How densely can fermions fill a Landau level with some angular momenta forbidden?

Fermions with two flavours occupy one Landau level of the infinite plane, with magnetic length 1, and m is a pair's relative angular momentum. We bound the greatest filling ν, in particles per flux quantum, at which (a) no pair has m = 0 or 1; (b) no pair has m = 1, 2 or 5; (c) no pair has m = 1, 2, 3 or 5.

Ceilings on ν are rounded up, and ratios come from the printed numbers.

The guiding centres Rⱼ have a structure factor s = ⟨|Σⱼ exp(ik·Rⱼ)|²⟩/N ≥ 0, averaged over angles and without the mean density's peak. Write x = k² and [f] = ∫s f exp(−x/2) dx. A particle has on average aₘ = 2ν − 2(−1)ᵐ + [Lₘ] ≥ 0 partners of relative angular momentum m, with Laguerre's Lₘ(x). Swapping a pair's flavours gives −(−1)ᵐ, so the SU(2) generators' structure factor, also nonnegative, has moments [Lₘ]′ = 3 − (3/2)aₘ for even m and −3 + (1/2)aₘ for odd m. A nonnegative function has a nonnegative moment, and adding amplitudes until only ν is left caps ν. Interval arithmetic proves each inequality for all x ≥ 0.

(a) a₀ = a₁ = 0. Halperin's state, with powers 3 (like) and 2 (unlike), reaches ν = 2/5.
W = 0.7235L₀ + 0.2215L₁ + 0.0555L₂ − 0.001L₃ = 0.9995 − 0.3295x + 0.0525x²/2 + 0.001x³/6 ≥ 0
Y = 0.037L₀ − 0.001L₁ + 0.037L₂ = 0.073 − 0.073x + 0.037x²/2 ≥ 0

x | 0.5 | 1 | 2 | 4 | 6 | 10 | 15
W | 0.841 | 0.696 | 0.447 | 0.112 | 0.004 | 0.496 | 2.526
Y | 0.041 | 0.019 | 0.001 | 0.077 | 0.301 | 1.193 | 3.141

So 0 ≤ [W] + [Y]′ + 0.001a₃ = 1.342 − 1.999ν, and ν ≤ 0.6714.

(b) a₁ = a₂ = a₅ = 0. Halperin's state, with powers 7 (like) and 6 (unlike), reaches ν = 2/13.
W = 0.3375L₀ + 0.166L₁ + 0.3105L₂ − 0.0355L₃ + 0.087L₄ + 0.098L₅ + 0.036L₆ = 0.9995 − 1.7345x + 2.246x²/2 − 2.0125x³/6 + 1.117x⁴/24 − 0.314x⁵/120 + 0.036x⁶/720 ≥ 0
Y = 0.225L₀ + 0.14L₁ + 0.115L₂ + 0.071L₃ + 0.058L₄ + 0.034L₅ + 0.024L₆ = 0.667 − 1.129x + 1.376x²/2 − 1.123x³/6 + 0.588x⁴/24 − 0.178x⁵/120 + 0.024x⁶/720 ≥ 0

x | 0.5 | 1 | 1.7 | 1.8 | 3.8 | 5.8 | 10 | 14.9
W | 0.374 | 0.097 | 0.001 | 0.001 | 0.001 | 0.671 | 14.29 | 34.35
Y | 0.253 | 0.062 | 0.001 | 0.003 | 0.075 | 0.003 | 1.010 | 0.411

So 0 ≤ [W] + [Y]′ = 1.616 − 1.999ν, and ν ≤ 0.8085.

(c) a₁ = a₂ = a₃ = a₅ = 0. Halperin's state, with powers 7 (like) and 6 (unlike), reaches ν = 2/13.
W = 0.3645L₀ + 0.2255L₁ + 0.169L₂ + 0.108L₃ + 0.075L₄ + 0.0385L₅ + 0.0195L₆ − 0.0005L₇ = 0.9995 − 1.4935x + 1.61x²/2 − 1.1655x³/6 + 0.5425x⁴/24 − 0.145x⁵/120 + 0.016x⁶/720 + 0.0005x⁷/5040 ≥ 0
Y = 0.243L₀ + 0.149L₁ + 0.112L₂ + 0.072L₃ + 0.05L₄ + 0.025L₅ + 0.013L₆ − 0.001L₇ = 0.663 − 0.985x + 1.052x²/2 − 0.747x³/6 + 0.335x⁴/24 − 0.082x⁵/120 + 0.006x⁶/720 + 0.001x⁷/5040 ≥ 0

x | 0.5 | 1 | 1.9 | 4 | 6.5 | 6.7 | 10 | 15.3
W | 0.431 | 0.138 | 0.001 | 0.115 | 0.011 | 0.013 | 0.737 | 0.986
Y | 0.287 | 0.093 | 0.002 | 0.082 | 0.007 | 0.006 | 0.480 | 0.632

So 0 ≤ [W] + [Y]′ + 0.001a₇ = 1.032 − 1.999ν, and ν ≤ 0.5163.

Optimized ceilings on ν follow, first from the pair constraints up to a given m, and last with one group of them left out.

Constraints | (a) | (b) | (c) | Time
m ≤ 1 | 1.0001 | – | – | <0.01 s
m ≤ 3 | 0.6667 | – | – | 0.03 s
m ≤ 5 | 0.6510 | 0.9489 | 0.6603 | 0.04 s
m ≤ 7 | 0.6293 | 0.8046 | 0.5000 | 0.06 s
m ≤ 11 | 0.6186 | 0.7510 | 0.4752 | 0.09 s
m ≤ 15 | 0.6156 | 0.7485 | 0.4667 | 0.1 s
m ≤ 19 | 0.6140 | 0.7462 | 0.4654 | 0.2 s
m ≤ 18 without aₘ ≥ 0 | 0.6465 | 0.7768 | 0.4805 | –
m ≤ 19 without the flavour channel | 0.6922 | none found | none found | –

So the greatest filling lies (a) between 2/5 and 0.6140, a ratio of 1.54; (b) between 2/13 and 0.7462, a ratio of 4.85; (c) between 2/13 and 0.4654, a ratio of 3.03. With pair constraints alone, the relaxations' optima begin with these uncertified amplitudes, where 0 means under 0.0005:

m | 0 | 1 | 2 | 3 | 4 | 5 | 6 | 7 | 8 | 9
(a) aₘ | 0 | 0 | 3.01 | 2.81 | 0 | 0 | 0 | 2.96 | 0 | 2.41
(b) aₘ | 1.40 | 0 | 0 | 4.62 | 0.96 | 0 | 1.28 | 1.33 | 0 | 5.98
(c) aₘ | 1.19 | 0 | 0 | 0 | 0 | 0 | 0.90 | 7.41 | 1.31 | 1.35